Intermediate Hamiltonians for a Woods–Saxon well

In the continuum in three dimensions, H = −21∇² + V(r), in MeV and fm, with V(r) = −50/(1 + e^((r − 7)/0.5)). Bound the lowest level E with ℓ = 2 and with ℓ = 3, by splitting off a solvable Coulomb Hamiltonian H₀ and projecting the rest on N functions. Errors, in brackets, are relative to the binding energy.

Bounds are rounded outwards (lower ones down, upper ones up), and the Sturmians' κ and Z in the safe direction. Errors come from the printed numbers.

Write H = H₀ + W with W > 0. By Cauchy–Schwarz, W ≥ Σ|i⟩(B⁻¹)ᵢⱼ⟨j| for any N functions, where Bᵢⱼ = ⟨i|1/W|j⟩. Bazley takes H₀'s lowest eigenstates, so the levels are bounded below by those of an N×N matrix, but capped at the first level of H₀ that is left out. Ritz's upper bound uses ⟨i|W|j⟩ in place of B⁻¹. Integrals and eigenvalues are enclosed in interval arithmetic, and errors are measured from the middle of a validated node count's interval. The tables give that matrix's lowest eigenvalue, the cap, and the resulting bounds.

For ℓ = 2, −35.9882 < E < −35.9881, and the next level is between −18.49 and −18.48. The base potential −280/r leaves W = 280/r − 50/(1 + e^(2r − 14)). H₀'s levels begin −2800/27, −175/3 and −112/3, and its first two reduced radial functions are r³e^(−20r/9) and (1 − 5r/9)r³e^(−5r/3). In the first, ⟨1/W⟩ ≈ 0.00859691, whose inverse 116.321 replaces ⟨W⟩ ≈ 157.410. For N = 2, with normalized functions, B ≈ [[0.00859691, −0.00560147], [−0.00560147, 0.0428552]] and B⁻¹ ≈ [[127.149, 16.6193], [16.6193, 25.5066]].
N | matrix's lowest | cap | lower | Ritz | lower, next level
1 | 12.62 | −175/3 | −58.4 (62%) | 53.8 (249%) | −58.4 (216%)
2 | −37.37 | −112/3 | −37.4 (3.9%) | −24.7 (31%) | −37.4 (102%)
3 | −37.35 | −700/27 | −37.4 (3.9%) | −35.05 (2.6%) | −26.0 (41%)
4 | −37.001 | −400/21 | −37.1 (3.1%) | −35.64 (0.97%) | −22.0 (19%)
6 | −36.978 | −2800/243 | −36.98 (2.8%) | −35.66 (0.91%) | −21.5 (16%)
The cap sets the lower bound on E at N = 1.

The deeper base −490/r, tuned for N = 6, has the levels −8575/27, −8575/48 and −343/3. In its lowest state, ⟨1/W⟩ ≈ 0.00205577, whose inverse 486.436 replaces ⟨W⟩ ≈ 585.186. For N = 2, with normalized functions, B ≈ [[0.002055770, −0.0007698115], [−0.0007698115, 0.004677191]] and B⁻¹ ≈ [[518.385, 85.3202], [85.3202, 227.846]].
N | matrix's lowest | cap | lower | Ritz | lower, next level
1 | 168.8 | −8575/48 | −179 (397%) | 268 (845%) | −179 (868%)
2 | 10.87 | −343/3 | −114.4 (218%) | 26.8 (174%) | −114.4 (519%)
3 | −25.49 | −8575/108 | −79.4 (121%) | −20.1 (44%) | −79.4 (330%)
4 | −35.642 | −175/3 | −58.4 (62%) | −34.4 (4.4%) | −58.4 (216%)
6 | −36.0244 | −8575/243 | −36.025 (0.10%) | −35.80 (0.52%) | −35.3 (91%)
The cap sets the lower bound on E at N = 1, 2, 3 and 4.

Bound Coulomb states are not complete, but the Sturmians Sₙ, which are r³ e^(−κr) times Laguerre polynomials orthonormal in the weight 1/r, are. With a base −Z/r, they make H₀ + 21κ² diagonal, with entries 42κ(n + 3) − Z for n = 0, 1, …. Projecting W on Sₙ/r then proves E ≥ −21κ² if that diagonal plus B⁻¹ is positive, and no omitted entry is negative. Any Z ≥ 266 keeps W positive, and Z is taken about as large as the omitted entries allow. The Ritz column uses its own κ, at which −21κ² is its result. For N = 1, κ = 1.67 and Z = 280 give the entries −69.58 and 0.56, and B⁻¹ ≈ 180.021 lifts the first to 110. For N = 2, κ = 1.339 and Z = 280 give the entries −111.286, −55.048 and 1.19. Then B ≈ [[0.006812707, −0.003339902], [−0.003339902, 0.01295838]], and the sum [[56.7282, 43.3041], [43.3041, 33.2834]] has determinant 13.
N | κ | Z | lower | Sturmian Ritz | time
1 | 1.67 | 280 | −58.6 (63%) | −24.4 (32%) | 0.1 s
2 | 1.339 | 280 | −37.7 (4.8%) | −32.7 (9.1%) | 0.4 s
3 | 1.3188 | 332 | −36.53 (1.5%) | −35.05 (2.6%) | 0.5 s
4 | 1.3122 | 385 | −36.16 (0.48%) | −35.10 (2.5%) | 0.7 s
6 | 1.30976 | 495 | −36.025 (0.10%) | −35.77 (0.61%) | 1.1 s
From below, these Sturmians don't beat the best result with six bound states.

For ℓ = 3, −29.7976 < E < −29.7975, and the next level is between −10.17 and −10.16. With the base −280/r, H₀'s levels begin −175/3, −112/3 and −700/27, and its first two reduced radial functions are r⁴e^(−5r/3) and (1 − r/3)r⁴e^(−4r/3). In the first, ⟨1/W⟩ ≈ 0.02598065, whose inverse 38.4902 replaces ⟨W⟩ ≈ 66.7581. For N = 2, with normalized functions, B ≈ [[0.02598065, −0.03027022], [−0.03027022, 0.1361435]] and B⁻¹ ≈ [[51.9471, 11.5499], [11.5499, 9.91321]].
N | matrix's lowest | cap | lower | Ritz | lower, next level
1 | −19.84 | −112/3 | −37.4 (26%) | 8.5 (129%) | −37.4 (268%)
2 | −32.52 | −700/27 | −32.6 (9.4%) | −27.9 (6.4%) | −26.0 (156%)
3 | −32.51 | −400/21 | −32.6 (9.4%) | −27.9 (6.4%) | −19.1 (88%)
4 | −32.17 | −175/12 | −32.2 (8.1%) | −28.3 (5.0%) | −14.6 (44%)
6 | −31.53 | −28/3 | −31.6 (6.0%) | −28.92 (2.9%) | −13.1 (29%)
The cap sets the lower bound on E at N = 1.

The deeper base −500/r, tuned for N = 6, has the levels −15625/84, −2500/21 and −15625/189. In its lowest state, ⟨1/W⟩ ≈ 0.00365021, whose inverse 273.957 replaces ⟨W⟩ ≈ 322.025. For N = 2, with normalized functions, B ≈ [[0.00365021, −0.00137305], [−0.00137305, 0.00765825]] and B⁻¹ ≈ [[293.769, 52.6699], [52.6699, 140.021]].
N | matrix's lowest | cap | lower | Ritz | lower, next level
1 | 87.9 | −2500/21 | −119.1 (300%) | 137 (560%) | −120 (1080%)
2 | −3.88 | −15625/189 | −82.7 (178%) | 7.5 (125%) | −82.7 (714%)
3 | −27.24 | −60.7386 | −60.8 (104%) | −23.8 (20%) | −60.8 (498%)
4 | −29.666 | −15625/336 | −46.6 (56%) | −29.05 (2.5%) | −46.6 (358%)
6 | −29.8593 | −625/21 | −29.860 (0.21%) | −29.64 (0.53%) | −29.8 (193%)
The cap sets the lower bound on E at N = 1, 2, 3 and 4.

With Sturmians, the entries are 42κ(n + 4) − Z. For N = 1, κ = 1.34 and Z = 280 give the entries −54.88 and 1.4, and B⁻¹ ≈ 99.8618 lifts the first to 45. For N = 2, κ = 1.216 and Z = 306 give the entries −101.712, −50.64 and 0.432. Then B ≈ [[0.008242765, −0.003698706], [−0.003698706, 0.01106603]], and the sum [[41.0124, 47.7042], [47.7042, 55.6713]] has determinant 7.5.
N | κ | Z | lower | Sturmian Ritz | time
1 | 1.34 | 280 | −37.8 (27%) | −23.1 (22%) | 0.1 s
2 | 1.216 | 306 | −31.1 (4.4%) | −27.8 (6.7%) | 0.4 s
3 | 1.1993 | 352 | −30.21 (1.4%) | −28.0 (6.0%) | 0.6 s
4 | 1.1954 | 401 | −30.01 (0.71%) | −29.33 (1.6%) | 0.8 s
6 | 1.1923 | 500 | −29.854 (0.19%) | −29.62 (0.60%) | 1.4 s
From below, six Sturmians beat the best result with six bound states.